Lowest level of a polyomino of 16 squares with repulsive and attractive walls

· A B C · ·
· D E F G H
I J K L M ·
· N O P · ·

In the union of these 16 unit squares, a particle has the energy ∫|∇ψ|² + ∮αψ², so that ∂ψ/∂n + αψ = 0 on the boundary. Here α = −0.5 along the left of AD; and α = 1 on every other wall. Bound the lowest eigenvalue λ, in the continuum, and decide its sign. How does λ respond to a change of one wall?

Bounds are rounded outwards (lower ones down, upper ones up). Gaps come from the printed numbers.

A constant ψ gives λ ≤ (1×18 − 0.5×2)/16 = 17/16. Along a straight run of squares, the energy per unit probability is at least the lowest level of an interval with the same length and end coefficients.

direction | runs | length | α at the ends | level ≥
along x | ABC | 3 | −0.5, 1 | −0.232
along x | DEFGH | 5 | −0.5, 1 | −0.248
along x | IJKLM | 5 | 1, 1 | 0.208
along x | NOP | 3 | 1, 1 | 0.434
along y | ADJN, BEKO, CFLP | 4 | 1, 1 | 0.289
along y | GM | 2 | 1, 1 | 0.740
along y | H, I | 1 | 1, 1 | 1.707

No square's two runs are cheaper than D's, so slicing gives λ ≥ 0.041.

From above, try a piecewise bilinear ψ with these corner values:

 · 13  8  5  3  ·  ·
 · 20 13  9  5  2  1
 2 10 12  9  6  2  1
 3  5  8  7  4  2  ·
 ·  2  4  4  2  ·  ·

Summed over A to P, ∫|∇ψ|² = (436 + 196 + 112 + 300 + 76 + 76 + 76 + 6 + 210 + 160 + 82 + 78 + 64 + 112 + 76 + 76)/6 = 356 and ∫ψ² = (6778 + 2854 + 1144 + 6936 + 4198 + 1930 + 544 + 84 + 996 + 2836 + 2956 + 1560 + 472 + 868 + 1228 + 688)/36 = 1002. The integral of ψ² is 1529/3 where α = −0.5 and 341 where α = 1. So λ ≤ 2653/6012 ≤ 0.4413.

Hersch's method gives each shared edge its own number p, and adds p∫ψ² over that edge to the energy on one side and −p∫ψ² on the other, which changes nothing in total. Each square then separates into intervals with these Robin coefficients at their ends (α at walls), and λ is at least the lowest square's level. The table gives each interval's two coefficients and its ground state, with rounded constants and coordinates measured within the square, and adds up the exact levels, each rounded down.

square | x ends: ground state | y ends: ground state | level ≥
A | (−0.5, 0.46): cosh(0.523(1−x) + 1.4) | (−0.09, 1): cos(0.789y + 0.11) | −0.274 + 0.622 = 0.348
B | (−0.46, 0.51): sinh(0.426(1−x) + 1.2) | (−0.16, 1): cos(0.726y + 0.22) | −0.182 + 0.526 = 0.344
C | (−0.51, 1): sinh(0.131(1−x) + 0.13) | (−0.27, 1): sin(0.607(1−y) + 0.55) | −0.018 + 0.368 = 0.350
D | (−0.5, 0.32): cosh(0.601(1−x) + 0.59) | (0.76, 0.09): cos(0.841y − 0.73) | −0.362 + 0.707 = 0.345
E | (−0.32, 0.44): sinh(0.141(1−x) + 0.33) | (0.22, 0.16): cos(0.606y − 0.35) | −0.021 + 0.367 = 0.346
F | (−0.44, 0.76): sinh(0.114(1−x) + 0.15) | (0.11, 0.27): cos(0.602y − 0.18) | −0.014 + 0.362 = 0.348
G | (−0.76, 1.15): sinh(0.655(1−x) + 0.65) | (0.03, 1): cos(0.882y − 0.034) | −0.430 + 0.777 = 0.347
H | (−1.15, 1): cosh(1.17(1−x) + 1.3) | (1, 1): cos(1.31y − 0.65) | −1.363 + 1.707 = 0.344
I | (1, −1.15): cosh(1.17x + 1.3) | (1, 1): cos(1.31y − 0.65) | −1.363 + 1.707 = 0.344
J | (1.15, 0.14): cos(0.996x − 0.86) | (0.61, −0.76): cosh(0.803y + 1.0) | 0.992 − 0.645 = 0.347
K | (−0.14, 0.36): cos(0.397x + 0.34) | (0.55, −0.22): cos(0.434y − 0.90) | 0.157 + 0.188 = 0.345
L | (−0.36, 0.69): sin(0.271(1−x) + 0.37) | (0.47, −0.11): cos(0.524y − 0.73) | 0.073 + 0.274 = 0.347
M | (−0.69, 1): sinh(0.587(1−x) + 0.67) | (1, −0.03): cos(0.838y − 0.87) | −0.346 + 0.701 = 0.355
N | (1, −0.15): cos(0.735x − 0.94) | (1, −0.61): sinh(0.442y + 0.47) | 0.540 − 0.195 = 0.345
O | (0.15, 0.31): cos(0.661x − 0.22) | (1, −0.55): sinh(0.295y + 0.30) | 0.437 − 0.088 = 0.349
P | (−0.31, 1): sin(0.555(1−x) + 0.51) | (1, −0.47): sin(0.226y + 0.22) | 0.307 + 0.050 = 0.357

Hence λ ≥ 0.344, set by B, H and I. Subdividing tightens this. Each row below uses the optimal p on its grid for the lower bound, and Rayleigh–Ritz with piecewise biquadratic functions for the upper one. The best trial state's kinetic energy is 0.407. Graded parts grow as 1:3:5:… from both ends.

parts per side | numbers p | functions | lower | upper | gap/kinetic energy | time
1 | 22 | 85 | 0.347 | 0.384 | 9.1% | 10 ms
2 equal | 108 | 297 | 0.362 | 0.379 | 4.2% | 20 ms
4 graded | 472 | 1105 | 0.3713 | 0.3760 | 1.2% | 50 ms
8 graded | 1968 | 4257 | 0.3742 | 0.3756 | 0.34% | 0.2 s
16 graded | 8032 | 16705 | 0.37510 | 0.37543 | 0.081% | 0.8 s

The attraction is too weak to pull λ below zero, which slicing is the first to prove.

With a single wall changed, the same two methods give these enclosures of λ, for seven of the 14 walls.

wall | α | lower | upper
left of AD | −0.5 → 0 | 0.5640 | 0.5642
bottom of H | 1 → 0 | 0.3724 | 0.3731
bottom of I | 1 → 0 | 0.3566 | 0.3573
right of C | 1 → 0 | 0.3541 | 0.3547
bottom of NOP | 1 → 0 | 0.3055 | 0.3061
right of H | 1 → 0 | 0.3739 | 0.3746
left of I | 1 → 0 | 0.3650 | 0.3656